Certified correlations of the spin-1 Heisenberg chain with a field along z

Each site n ∈ ℤ has a spin Sₙ of length 1 (ħ = 1), and

H = Σₙ [Sₙ·Sₙ₊₁ − 3 Sᶻₙ].

Bound the mean of O = SᶻₙSᶻₙ₊₁, averaged over n, in every ground state, and then other correlations.

Bounds, including those on probabilities, are rounded outwards (lower ones down, upper ones up). Widths and probabilities come from the printed bounds.

The spectrum of O runs from −1 to 1. A matrix-product state of bond dimension χ = 48 has energy at most U = −2.2266 per site. A ground state of H is a trial state for H + tΣₙO, so if that operator's energy is at least L(t), then t⟨O⟩ ≥ L(t) − U.

For t = 0.5, that operator is the sum of the translates of

K = 0.17 S₁·S₂ + 0.66 S₂·S₃ + 0.17 S₃·S₄ − 0.34 Sᶻ₁ − 1.16 Sᶻ₂ − 1.16 Sᶻ₃ − 0.34 Sᶻ₄ + 0.31 Sᶻ₁Sᶻ₂ − 0.12 Sᶻ₂Sᶻ₃ + 0.31 Sᶻ₃Sᶻ₄.

The lowest sectors of K begin at −2.194 for total Sᶻ = 0, −2.211 for 1 and −2.212 for 2. So ⟨O⟩ ≥ (−2.212 + 2.2266)/0.5 ≥ 0.029.

For t = −0.5, take

K = S₁·S₂ − 1.5 Sᶻ₁ − 1.5 Sᶻ₂ − 0.5 Sᶻ₁Sᶻ₂.

The lowest sectors of K begin at −1.686 for total Sᶻ = 0, −2.5 for 1 and −2.5 for 2. So ⟨O⟩ ≤ (−2.5 + 2.2266)/(−0.5) ≤ 0.547.

Averaged over translations, any state's density matrix on S₁…S₅ has equal marginals on its first and last four spins. Minimizing the energy over all such matrices, at round values of t picked with hindsight from the optimization below, gives:

t | L(t) | ⟨O⟩
−0.5 | −2.501 | ≤ 0.549
−0.2 | −2.3252 | ≤ 0.493
−0.1 | −2.2870 | ≤ 0.604
0.1 | −2.2342 | ≥ −0.076
0.2 | −2.2091 | ≥ 0.087
0.5 | −2.179 | ≥ 0.095

With t optimized for each side, and shown rounded, the interval closes as follows. Each row rests on separate certificates, which are not printed. Widths are fractions of the operator's spectral range.

cluster | L(0) | best t (lower, upper) | ⟨O⟩ | width | time
S₁S₂ | −2.50001 | 0.70, −0.50 | −0.391 to 0.547 | 47% | 0.07 s
S₁S₂S₃ | −2.334 | 0.42, −0.50 | −0.056 to 0.547 | 30% | 0.1 s
S₁…S₄ | −2.266 | 0.548, −0.50 | 0.059 to 0.547 | 24% | 0.2 s
S₁…S₅ | −2.260 | 0.31, −0.217 | 0.128 to 0.492 | 18% | 0.7 s

Without any U, S₁…S₅ allows −1 to 1; with U = −2.12499 (χ = 1), −0.089 to 0.751; with U = −2.2178 (χ = 2), 0.102 to 0.531.

The same method bounds other means. The last two columns, from the density matrix that gives L(0) and from the trial state, are uncertified.

operator | spectral range | proved on S₁…S₅ | width | at L(0) | trial state
Sₙ·Sₙ₊₁ | 3 | −0.680 to −0.003 | 23% | −0.459 | −0.315
Sᶻₙ | 2 | 0.515 to 0.742 | 11% | 0.600 | 0.637
(Sᶻₙ)² | 1 | 0.581 to 0.751 | 17% | 0.639 | 0.673
SᶻₙSᶻₙ₊₁ | 2 | 0.128 to 0.492 | 18% | 0.253 | 0.320
SˣₙSˣₙ₊₁ + SʸₙSʸₙ₊₁ | 2.828 | −0.816 to −0.493 | 11% | −0.713 | −0.634
SᶻₙSᶻₙ₊₂ | 2 | 0.221 to 0.512 | 15% | 0.327 | 0.381
SˣₙSˣₙ₊₂ + SʸₙSʸₙ₊₂ | 2.828 | 0.384 to 0.744 | 13% | 0.636 | 0.525
SᶻₙSᶻₙ₊₃ | 2 | 0.227 to 0.538 | 16% | 0.327 | 0.403
SˣₙSˣₙ₊₃ + SʸₙSʸₙ₊₃ | 2.828 | −0.736 to −0.283 | 16% | −0.636 | −0.442

These averages over n have consequences. The spin Sₙ has z component 0 with mean probability 24.9 to 41.9%.